Two electrons in a cavity of radius 8, lowest ¹Pᵉ state: a two-sided bound from Temple's inequality, and the terms that raise the lower bound

Electrons 1 and 2 move around a fixed centre. Their distances from it are a and b, and from each other u, and ∇ acts on the coordinates of both. A hard wall confines them to a ≤ 8 and b ≤ 8. E is the lowest level with orbital angular momentum 1 and even parity whose spatial wave function is symmetric in 1 and 2. In atomic units
  H = −∇²/2 + V, with V = 1/u.
The task is to bound E from both sides, without a basis set. Proved bounds are rounded outwards at each step, starting from unrounded values. The window and the final percentages come from the printed energies, and a number after “at most” is rounded up.

Use Hylleraas's coordinates s = a + b, t = a − b and u. Let p = ab, and let c = (a² + b² − u²)/(2ab) be the cosine of the angle at the centre. So V = 1/u, and the configurations are |t| ≤ u ≤ s, with a ≤ 8 and b ≤ 8. The Cartesian coordinates x₁, y₁, x₂, y₂ are measured from the centre. The lowest state with angular momentum 0 about the z axis is unique and has no nodes beyond those that its symmetry forces, so it is χ times a function of s, t and u that is even in t, where χ = (x₁y₂ − y₁x₂)st. As ∇²χ = 0, ∇²(χf) = χΔf, where Δf = ∇²f + 2∇χ·∇f/χ. Then
  |∇s|² = 2, |∇t|² = 2, |∇u|² = 2, ∇s·∇t = 0, ∇s·∇u = s(1 − c)/u, ∇t·∇u = t(1 + c)/u, Δs = 4/s + 4s/p, Δt = 4/t − 4t/p, Δu = 12/u.

Let E₁ be the next level among states of this form, or the start of their continuum if there is none. On these states (H − E)(H − E₁) ≥ 0, as no level lies between. For a trial state with mean ⟨H⟩ < E₁ and variance σ² = ⟨H²⟩ − ⟨H⟩², that gives
  ⟨H⟩ − σ²/(E₁ − ⟨H⟩) ≤ E ≤ ⟨H⟩ (Temple's inequality).
E₁ may be replaced by a proved lower bound that is still above ⟨H⟩, but not by a variational estimate, which is too high. So first bound E₁ from below.

Leaving out the nonnegative term 1/u can only lower each level. What is left is K = −∇²/2. The particles move independently in the cavity, where an orbital has energy j²/128, where j is a zero of a spherical Bessel function. The two lowest states of this symmetry are 1p2p (j² > 20.19 and 59.67) and 1d2d (j² > 33.21 and 82.71). This proves E₁ ≥ 0.9056.

So use E₁ ≥ 0.9056. Now take ψ = χwP exp(−S), where w = 64 − 8s + 0.25s² − 0.25t² vanishes on the wall. For any function g,
  H(χg exp(−S)) = χ(Wg + ∇S·∇g − Δg/2) exp(−S), with W = V + ΔS/2 − |∇S|²/2.
The variance is the mean square of Hψ/ψ − ⟨H⟩, the deviation of the local energy. Each round shows how much of it lies in a few regions, but chooses its term by scanning a fixed list of 29 terms for P and 5 for S. A constant in a denominator is tried at two values, and the better is used. Terms are ranked by the lower bound that they give. The best term, one of the next four, the one with the lowest ⟨H⟩ and a few drawn at random are shortlisted and optimized more thoroughly, and the best of them is kept. A large variational calculation, which is no part of the proof, is done first to set the regions and the constants, to measure gains and to judge when to stop.
The tables below are only computed. Those of the shortlists use unrounded values, and leave out near-ties with the best. For each state that is kept, P is optimized again after S is rounded, and ⟨H⟩ and σ² are enclosed by quadrature with rigorous error bounds.

Start with S = 0 and P = 1.
Then ⟨H⟩ ≈ 0.88159 and σ² ≤ 0.258. Temple's correction is at most 0.258/0.0240 ≤ 10.8, which proves −10.0 ≤ E ≤ 0.8816.

Round 1. Of six regions, which may overlap, those with the most variance are:
  region | probability | share of σ² | mean deviation there
  max(a, b) > 7.1 | 20% | 88% | 0.6
  c < −0.7 | 6% | 6% | −0.04
  c > 0.6 | 10% | 10% | 0.08
With all the parameters optimized again for each shortlisted term:
  term | its coefficient | ⟨H⟩ | σ² | lower bound
  u⁴ in P | −0.000044 | 0.8553 | 0.145 | −2.02
  1/(20 + s) in P | −34 | 0.7989 | 0.0219 | 0.593
  s² + t² in S | 0.015 | 0.7922 | 0.00777 | 0.724
  s in P | −0.070 | 0.7978 | 0.0243 | 0.572
  su² in P | −0.00052 | 0.8398 | 0.0938 | −0.59
Keep s² + t² in S. Rounded, S = 0.015(s² + t²) and P = 1.
Then ⟨H⟩ ≈ 0.79301 and σ² ≤ 0.00786. Temple's correction is at most 0.00786/0.112 ≤ 0.0702, which proves 0.7228 ≤ E ≤ 0.7931.

Round 2. Of six regions, which may overlap, those with the most variance are:
  region | probability | share of σ² | mean deviation there
  u < 4.7 | 14% | 40% | 0.12
  min(a, b) < 1.9 | 11% | 30% | 0.11
  s < 7.2 | 14% | 42% | 0.13
With all the parameters optimized again for each shortlisted term:
  term | its coefficient | ⟨H⟩ | σ² | lower bound
  s in P | −1.2 | 0.78670 | 0.00345 | 0.7577
  s² in P | 0.046 | 0.78680 | 0.00351 | 0.7573
  s²u in P | 0.0065 | 0.78219 | 0.00119 | 0.7726
  su² in P | 0.0065 | 0.78809 | 0.00284 | 0.7639
Keep s²u in P. Rounded, S = 0.025(s² + t²) and P = 1 + 0.007s²u.
Then ⟨H⟩ ≈ 0.782235 and σ² ≤ 0.00120. Temple's correction is at most 0.00120/0.123 ≤ 0.00976, which proves 0.77247 ≤ E ≤ 0.78224.

Round 3. Of six regions, which may overlap, those with the most variance are:
  region | probability | share of σ² | mean deviation there
  min(a, b) < 1.9 | 7% | 17% | −0.035
  max(a, b) > 7.1 | 7% | 47% | −0.015
  c > 0.6 | 5% | 18% | −0.040
With all the parameters optimized again for each shortlisted term:
  term | its coefficient | ⟨H⟩ | σ² | lower bound
  t²u² in P | 0.00039 | 0.78209 | 8.14×10⁻⁴ | 0.7755
  t²u in P | 0.0027 | 0.78199 | 8.22×10⁻⁴ | 0.7753
  u³ in P | 0.00091 | 0.78260 | 0.00119 | 0.7729
  u² in S | 0.0014 | 0.78186 | 0.00110 | 0.7729
Keep t²u² in P, although u² in S gives a lower ⟨H⟩. Rounded, S = 0.0256(s² + t²) and P = 1 + 0.007s²u + 0.0004t²u².
Then ⟨H⟩ ≈ 0.782107 and σ² ≤ 8.21×10⁻⁴. Temple's correction is at most 8.21×10⁻⁴/0.123 ≤ 0.00668, which proves 0.77542 ≤ E ≤ 0.78211.

Round 4. Of six regions, which may overlap, those with the most variance are:
  region | probability | share of σ² | mean deviation there
  u < 4.7 | 7% | 26% | −0.022
  max(a, b) > 7.1 | 7% | 44% | −0.008
  c > 0.6 | 5% | 28% | −0.046
With all the parameters optimized again for each shortlisted term:
  term | its coefficient | ⟨H⟩ | σ² | lower bound
  s³ in P | 0.0016 | 0.78140 | 5.40×10⁻⁴ | 0.7771
  s in S | −0.11 | 0.78180 | 6.41×10⁻⁴ | 0.7766
  su² in P | −0.0029 | 0.78157 | 6.71×10⁻⁴ | 0.7762
  t² in S | no gain (meaning under about 1% of what is left to gain)
Keep s³ in P. Rounded, S = 0.026(s² + t²) and P = 1 + 0.006s²u + 0.0006t²u² + 0.002s³.
Then ⟨H⟩ ≈ 0.781398 and σ² ≤ 5.47×10⁻⁴. Temple's correction is at most 5.47×10⁻⁴/0.124 ≤ 0.00442, which proves 0.77697 ≤ E ≤ 0.78140.
In one more round, the best term closes less than a fifth of the gap from the last table's best bound to the large calculation's E, so stop here.

The window is 0.0044 wide. The large variational calculation gives E ≈ 0.78114 and E₁ ≤ 1.074 (computed). So 94% of the window lies below E, and a better bound on E₁ could cut Temple's correction by at most 58%.